A correlation in the Ising ferromagnet in a field on a three-dimensional net with coordination 5 and 6

The infinite net has sites A, B and C in each cell (x,y,z). The bonds are A–B(0,−1,0), A–B(1,−1,0), A–C, A–C(1,0,0), A–C(0,0,−1), B–C, B–C(1,0,0), B–C(0,0,−1) and their translates, where a bare letter means cell 0. Each site has a spin + or −, and δᵢⱼ is 1 for equal spins and 0 otherwise, while uᵢ is 1 for + and 0 for −. The Boltzmann weight has a factor (3/2)^δᵢⱼ for each bond and (5/3)^uᵢ for each site. Up to a shift of the energy's zero, that is H = −ΣJσᵢσⱼ − hΣσᵢ with βJ = 0.203 and βh = 0.255. Bound ⟨δᵢⱼ⟩ on sites A and C(1,0,0), averaged over the lattice's symmetries, in any periodic Gibbs state.

Bounds are rounded outwards (lower ones down, upper ones up), and the gaps between them come from the printed numbers.

Averaging over lattice symmetries keeps a state Gibbs. In a Gibbs state any finite set of free sites has Boltzmann probabilities given its boundary (the Dobrushin–Lanford–Ruelle equations), but the boundary's distribution is unknown. So any quantity's average lies between its least and greatest conditional mean, and terms that average to zero by symmetry may be added to it first. The tables give these conditional means, with one boundary state for each distinct row of means, and in each ⟨X⟩ is the wanted average.

Let site 0 = C be free, with the boundary 1 = A, 2 = A(−1,0,0), 3 = A(0,0,1), 4 = B, 5 = B(−1,0,0), 6 = B(0,0,1). Take X = (δ₀₁ + δ₀₂ + δ₀₄ + δ₀₅)/4, Y = (u₁ + u₂ + u₄ + u₅)/4 and V = (u₃ + u₆)/2. By symmetry ⟨Y⟩ = ⟨V⟩.
boundary | odds +:− | X | Y | V | X − (1/17)(Y − V) | X + (1/9)(Y − V)
++++++ | 1215:64 | 1215/1279 | 1 | 1 | 0.950 | 1215/1279
+++++− | 135:16 | 135/151 | 1 | 1/2 | 0.865 | 0.9496
++++−+ | 135:16 | 421/604 | 3/4 | 1 | 0.712 | 0.669
++++−− | 15:4 | 49/76 | 3/4 | 1/2 | 0.630 | 0.673
+++−−+ | 15:4 | 1/2 | 1/2 | 1 | 0.529 | 0.444
+++−−− | 5:3 | 1/2 | 1/2 | 1/2 | 0.500 | 0.500
++−++− | 15:4 | 15/19 | 1 | 0 | 0.731 | 0.901
++−+−− | 5:3 | 9/16 | 3/4 | 0 | 0.518 | 0.646
++−−−− | 20:27 | 1/2 | 1/2 | 0 | 8/17 | 0.556
+−+−−+ | 5:3 | 7/16 | 1/4 | 1 | 0.482 | 0.354
+−+−−− | 20:27 | 101/188 | 1/4 | 1/2 | 0.552 | 0.509
+−−−−− | 80:243 | 0.626 | 1/4 | 0 | 0.611 | 0.654
−−+−−+ | 20:27 | 27/47 | 0 | 1 | 0.633 | 0.463
−−+−−− | 80:243 | 243/323 | 0 | 1/2 | 0.782 | 0.697
−−−−−− | 320:2187 | 0.872 | 0 | 0 | 0.872 | 0.872
X − (1/17)(Y − V) is least at ++−−−−, so ⟨X⟩ ≥ 8/17. X + (1/9)(Y − V) is greatest at ++++++, so ⟨X⟩ ≤ 1215/1279.

Using every such identity gives a linear program for the boundary states' probabilities. Each row below adds one set of free sites, which replaces any that it contains. Gaps are relative to |⟨δᵢⱼ⟩ − 1/2|, the distance from random states, which is 0.315 at the last row's midpoint.
region added | unknowns | ⟨δᵢⱼ⟩ ≥ | ⟨δᵢⱼ⟩ ≤ | gap | time
each single site | 44 | 0.775 | 0.898 | 39% | 0.02 s
B(0,−1,0), A | 160 | 0.791 | 0.856 | 21% | 0.02 s
A, C | 648 | 0.807 | 0.822 | 4.8% | 0.2 s
C(0,0,−1), A | 920 | 0.808 | 0.822 | 4.4% | 0.6 s
A, B, C | 952 | 0.809 | 0.821 | 3.8% | 0.7 s
C(0,0,−1), A, B | 968 | 0.809 | 0.821 | 3.8% | 0.7 s

In row 3, the range is [0.330, 0.885] from one region and its own symmetries alone, [0.645, 0.846] with identities between single sites and [0.804, 0.826] with those between pairs. With the weight (3/2)^(δᵢⱼ) changed to w^(δᵢⱼ), row 3 gives [0.586, 0.599] at w = 8/7, [0.642, 0.664] at w = 5/4, [0.676, 0.966] at w = 2 and [0.581, 0.997] at w = 3.